The Jordan–Wigner solution of the XY model in a field on an open chain of five sites

Each site has a spin ½ with Pauli matrices X, Y, Z, and a string is a product of these. Enclose the lowest eigenvalue E₀ of
  (a) H = X₁X₂ − X₂X₃ − X₃X₄ + X₄X₅ + Y₁Y₂ + Y₂Y₃ + Y₃Y₄ + Y₄Y₅ − 2Z₁ − 2Z₂ − 2Z₃ − 2Z₄ − 2Z₅
  (b) H = −X₁X₂ − X₂X₃ − X₃X₄ − X₄X₅ − Y₁Y₂ − Y₂Y₃ − Y₃Y₄ − Y₄Y₅ − 3Z₁ − 3Z₂ − 3Z₃ − 3Z₄ − 3Z₅
  (c) H = −X₁X₂ + X₂X₃ + X₃X₄ − X₄X₅ − Y₁Y₂ − Y₂Y₃ − Y₃Y₄ − Y₄Y₅ − Z₁ − Z₂ − 3Z₃ − Z₄ − Z₅

Bounds, including intermediate ones, are rounded outwards (lower ones down, upper ones up). Percentages come from the rounded numbers as printed.

(a) Let aⱼ = Z₁⋯Zⱼ₋₁Xⱼ and bⱼ = Z₁⋯Zⱼ₋₁Yⱼ, which all anticommute and square to 1. Then X₁X₂ = ia₂b₁, X₂X₃ = ia₃b₂, X₃X₄ = ia₄b₃, X₄X₅ = ia₅b₄, Y₁Y₂ = ia₁b₂, Y₂Y₃ = ia₂b₃, Y₃Y₄ = ia₃b₄, Y₄Y₅ = ia₄b₅, Z₁ = −ia₁b₁, Z₂ = −ia₂b₂, Z₃ = −ia₃b₃, Z₄ = −ia₄b₄, Z₅ = −ia₅b₅. So H = Σ Mⱼₖ iaⱼbₖ. Rotating the a's and the b's separately makes M diagonal, so the levels are Σ ±ε over its singular values ε.

Here M = [[2, 1, 0, 0, 0], [1, 2, 1, 0, 0], [0, −1, 2, 1, 0], [0, 0, −1, 2, 1], [0, 0, 0, 1, 2]] and MMᵀ = [[5, 4, −1, 0, 0], [4, 6, 0, −1, 0], [−1, 0, 6, 0, 1], [0, −1, 0, 6, 4], [0, 0, 1, 4, 5]], with characteristic polynomial x⁵ − 28x⁴ + 278x³ − 1152x² + 1801x − 900 = (x − 9)(x − 1)(x³ − 18x² + 89x − 100). Its roots x = ε² give
  1.26 < ε < 1.27, where x³ − 18x² + 89x − 100 goes from about −0.071 to 0.92
  2.47 < ε < 2.48, where it goes from about 0.084 to −0.85
  3.21 < ε < 3.22, where it goes from about −0.043 to 2.4
  ε² = 9, so ε = 3
  ε² = 1, so ε = 1
The lowest level is at least −1 − 1.27 − 2.48 − 3 − 3.22 = −10.97 and at most −10.940.

So −10.970 ≤ E₀ ≤ −10.940, and the gap 2ε to the next level is at least 2. The term-by-term bound, −18, is 64% deeper than this lower bound.

(b) Here M = [[3, −1, 0, 0, 0], [−1, 3, −1, 0, 0], [0, −1, 3, −1, 0], [0, 0, −1, 3, −1], [0, 0, 0, −1, 3]] and MMᵀ = [[10, −6, 1, 0, 0], [−6, 11, −6, 1, 0], [1, −6, 11, −6, 1], [0, 1, −6, 11, −6], [0, 0, 1, −6, 10]], with characteristic polynomial x⁵ − 53x⁴ + 976x³ − 7476x² + 22608x − 20736 = (x − 16)(x − 9)(x − 4)(x² − 24x + 36). Its roots x = ε² give
  ε² = 16, so ε = 4
  ε² = 9, so ε = 3
  ε² = 4, so ε = 2
  ε² = 12 − 6√3, so 1.267 < ε < 1.268
  ε² = 12 + 6√3, so 4.732 < ε < 4.733
The lowest level is at least −1.268 − 2 − 3 − 4 − 4.733 = −15.001 and at most −14.999.

So −15.001 ≤ E₀ ≤ −14.999, and the gap 2ε to the next level is at least 2.534. The term-by-term bound, −23, is 53% deeper than this lower bound.

(c) Here M = [[1, −1, 0, 0, 0], [−1, 1, −1, 0, 0], [0, 1, 3, −1, 0], [0, 0, 1, 1, −1], [0, 0, 0, −1, 1]] and MMᵀ = [[2, −2, −1, 0, 0], [−2, 3, −2, −1, 0], [−1, −2, 11, 2, 1], [0, −1, 2, 3, −2], [0, 0, 1, −2, 2]], with characteristic polynomial x⁵ − 21x⁴ + 128x³ − 244x² + 16x = x(x − 4)(x³ − 17x² + 60x − 4). Its roots x = ε² give
  ε² = 4, so ε = 2
  0.26 < ε < 0.27, where x³ − 17x² + 60x − 4 goes from about −0.021 to 0.28
  2.21 < ε < 2.22, where it goes from about 0.028 to −1.5
  3.47 < ε < 3.48, where it goes from about −0.53 to 5.5
  ε² = 0, so ε = 0
The lowest level is at least −0.27 − 2 − 2.22 − 3.48 = −7.97 and at most −7.940.

So −7.970 ≤ E₀ ≤ −7.940, and a zero mode makes it degenerate. The term-by-term bound, −15, is 88% deeper than this lower bound.